The hyperfine ground state of an organic radical with 12 nuclei

A spin 1/2, S₁, has H = Σ A S₁·I (model values, MHz) with 4 × ¹H (I = 1/2, A = 20), 1 × ¹H (I = 1/2, A = 6), 4 × ¹³C (I = 1/2, A = 4) and 3 × ¹³C (I = 1/2, A = −30). Bound the lowest energy E₀.

Bounds are rounded outwards (lower ones down, upper ones up), term by term in the sums for δ. Errors come from the printed bounds.

E₀ is at least the sum of the minima of H's parts, and for spins a ≤ b a dot product lies between −a(b+1) and ab. Nucleus by nucleus, E₀ ≥ −4×20×(1/2)×(1/2 + 1) − 6×(1/2)×(1/2 + 1) − 4×4×(1/2)×(1/2 + 1) − 3×30×(1/2)×(1/2) = −99.

Call the groups' total spins S₂ to S₅. A star of bonds has no sign problem, so by Perron–Frobenius the ground state has each at its largest size, K = 4×1/2 = 2 for S₂, 1/2 for S₃, 4×1/2 = 2 for S₄ and 3×1/2 = 3/2 for S₅. Lieb–Mattis gives its total spin, S = |2 + 1/2 + 2 − 3/2 − 1/2| = 5/2. The collinear state gives E₀ ≤ −(1/2)×(20×2 + 6×1/2 + 4×2 + 30×3/2) = −48, and group by group E₀ ≥ −20×(1/2)×(2 + 1) − 6×(1/2)×(1/2 + 1) − 4×(1/2)×(2 + 1) − 30×(1/2)×(3/2) = −63.

Slice the couplings into nested layers, each with one coupling to a sum of spins S(…):
  14 S₁·S₂ ≥ −14×(1/2)×(2 + 1) = −21
  2 S₁·S(2,3) ≥ −2×(1/2)×(5/2 + 1) = −3.5
  4 S₁·S(2,3,4) ≥ −4×(1/2)×(9/2 + 1) = −11
  −30 S₁·S₅ ≥ −30×(1/2)×(3/2) = −22.5
So E₀ ≥ −58.

The negative couplings give at least −22.5, and the positive ones can be treated better. For spin 1/2 and A > 0 the ground state has every group up and the central spin down, mixed with single flip-flops. Its energy is −ΣAK/2 − δ, where the secular equation reads δ = Σ A²K/(2ΣAK + 2δ − A). Here 2ΣAK = 102 and A²K = 20²×2 = 800, 6²×1/2 = 18, 4²×2 = 32. The right side falls with δ, so upper and lower bounds alternate, starting from half the largest A:
  δ ≤ 10 gives δ ≥ 800/102 + 18/116 + 32/118 ≥ 7.843 + 0.155 + 0.271 = 8.269
  δ ≥ 8.269 gives δ ≤ 800/98.538 + 18/112.538 + 32/114.538 ≤ 8.119 + 0.16 + 0.28 = 8.559
  δ ≤ 8.559 gives δ ≥ 800/99.118 + 18/113.118 + 32/115.118 ≥ 8.0711 + 0.1591 + 0.2779 = 8.5081
  δ ≥ 8.5081 gives δ ≤ 800/99.0162 + 18/113.0162 + 32/115.0162 ≤ 8.0795 + 0.1593 + 0.2783 = 8.5171
So E₀ ≥ −22.5 − (102/4 + 8.5171) = −56.5171.

From above, couple spins of sizes a and b to c (a ⊗ b → c), step by step. In a coupled state Sᵢ acts as gᵢS(X) (projection theorem), with g = 1 at first. Joining X to Y adds the energy G times the product S(X)·S(Y), where G = Σ A gᵢgⱼ over the bonds between them:
  Align S(1,5) to 2: g = 1/4 for spin 1/2 and 3/4 for spin 3/2, inner bonds −30×0.75 = −22.5.
  Align S(2,3) to 5/2: g = 1/5 for spin 1/2 and 4/5 for spin 2.
  S(1,5) with S(2,3), 2 ⊗ 5/2 → 1/2: product (0.75 − 6 − 8.75)/2 = −7, G = 20×(1/4)×(4/5) + 6×(1/5)×(1/4) = 4.3, energy −30.1; g scales by (6 − 7)/0.75 = −4/3 and 7/3.
  S(1,2,3,5) with S₄, 1/2 ⊗ 2 → 5/2: product (8.75 − 0.75 − 6)/2 = 1, G = 4×(−1/3) = −4/3, energy −4/3.
So E₀ ≤ −22.5 − 30.1 − 4/3 = −809/15, with S = 5/2.

Diagonalizing 40 states certifies −55.888 ≤ E₀ ≤ −55.887 MHz. Measured from the upper end, and relative to the 7.887 that it gains below the collinear state, the errors are 547% for nuclei, 90% for groups, 27% for layers, 8.0% for δ and 25% for the coupled state. At total Sᶻ = 5/2, ⟨Sᶻ⟩ ≈ −0.301 for S₁, 1.400 for S₂, 0.456 for S₃, 1.907 for S₄ and −0.963 for S₅, which add up to it apart from rounding.